Free energy of the spin-½ Heisenberg antiferromagnet on the square-centred square–octagon lattice at T = 4

The infinite square-centred square–octagon lattice has sites A to E in each cell (x,y). The bonds are A–B, A–C, A–D, A–E(0,−1), B–C, B–D(−1,0), B–E, C–D, C–E, D–E and their translates, where a bare letter means cell 0. Each site has Pauli matrices σ = (X, Y, Z), and H is the sum of σᵢ·σⱼ over bonds. Bound f = −T ln tr e^(−H/T) per site.

Bounds are rounded outwards (lower ones down, upper ones up). Gaps and their scale Δ come from the printed numbers, and Δ is rounded up.

Cover the lattice with copies of a tile of N sites. The product of their Gibbs states gives Nf ≤ −T ln tr e^(−H_tile/T) + ⟨cut bonds⟩ (Gibbs–Bogoliubov). For a lower bound, put bonds related by H's symmetries in one class, and divide each coupling in the tile by the share of its class that the tiles keep. H is then the mean of that tiling's symmetric images, and as f is concave in H, Nf is at least the scaled tile's free energy.

The tile 1 = A, 2 = B, 3 = C, 4 = D, 5 = E has these levels.
total spin 1/2: −8 (×2), −4 (×2), 0
total spin 3/2: −2 (×2), 2 (×2)
total spin 5/2: 8
The trace is 4e^(2) + 4e^(1) + 8e^(1/2) + 2 + 8e^(−1/2) + 6e^(−2) ≈ 61.283, and the cut bonds average zero, so f ≤ −3.2924. It lacks a class of bond, and so gives no lower bound.

These are the bounds from the most compact tiles found, with times that leave out that search.
N | bonds kept | f ≥ | f ≤ | time
5 | 8 of 10 | – | −3.2924 | 0.01 s
10 | 17 of 20 | −3.8696 | −3.3270 | 0.2 s

Now order the sites by y, then x, then letter. Give each a shield, a few earlier sites, and let h be its bonds to earlier sites. By strong subadditivity, f is at least the mean over sites of ⟨h⟩ − T[S(site and shield) − S(shield)]. Each term alone is at least −T ln λmax(R), where R is e^(−h/T) traced over the site.
A has the earlier neighbour E(0,−1), and R = 2.227. Its shield then grows by D(−1,0), E(1,−1), E(−1,0), E(2,−1), E(3,−1).
B has the earlier neighbours A, D(−1,0), and R has eigenvalues 2.000, 2.621 (×3). Its shield then grows by E(1,−1), E(−1,0), E(2,−1), E(−2,0).
C has the earlier neighbours B, A, and R has eigenvalues 2.000, 2.621 (×3). Its shield then grows by E(1,−1), E(−1,0), E(2,−1), E(−2,0).
D has the earlier neighbours C, A, and R has eigenvalues 2.000, 2.621 (×3). Its shield then grows by B, E(1,−1), E(2,−1), E(−1,0).
E has the earlier neighbours D, C, B, and R has eigenvalues 2.227 (×4), 3.208 (×4). Its shield then grows by E(−1,0), E(−2,0), E(1,−1).
So −(4/5) ln(2.227 × 2.621 × 2.621 × 2.621 × 3.208) gives f ≥ −3.89. The Markov entropy decomposition instead minimizes that mean over density matrices that agree wherever their images under H's symmetries overlap, with shields grown to k sites. Its gap to the best tiling's f ≤ −3.3270 is given relative to Δ = 0.693, the most that the best lower bound lets f lie below −T ln 2.
k | unknown averages | f ≥ | gap/Δ | time
1 | 8 | −3.5445 | 31% | 0.4 s
2 | 9 | −3.5084 | 26% | 0.3 s
3 | 26 | −3.4723 | 21% | 0.3 s
4 | 99 | −3.4650 | 20% | 0.8 s
5 | 415 | −3.4649 | 20% | 4 s
6 | 1572 | −3.4649 | 20% | 21 s

These are some uncertified averages in the density matrices that attain those bounds, with a dash where none of them holds the sites.
average | k = 1 | k = 2 | k = 6
⟨XX⟩ on A, B | −0.296 | −0.273 | −0.238
⟨XX⟩ on A, C | −0.149 | −0.156 | −0.161
⟨XX⟩ on A, E(0,−1) | −0.316 | −0.300 | −0.289
⟨ZZ⟩ on A, D(−1,0) | 0.332 | 0.108 | 0.051
⟨ZZ⟩ on E(0,−1), D(−1,0) | – | −0.273 | −0.013
⟨ZZ⟩ on D, B | 0.333 | 0.333 | 0.117

For comparison, the high-temperature series −T ln 2 − 3T⁻¹ + (2/5)T⁻² + (59/10)T⁻³ is no bound. It is set beside the bounds on f here.
T | k = 4 ≥ | tiles ≤ | series
16 | −11.276 | −11.246 | −11.275
8 | −5.909 | −5.846 | −5.902
4 | −3.465 | −3.327 | −3.405
2 | −2.596 | −2.295 | −2.049
1 | −2.469 | −1.941 | 2.607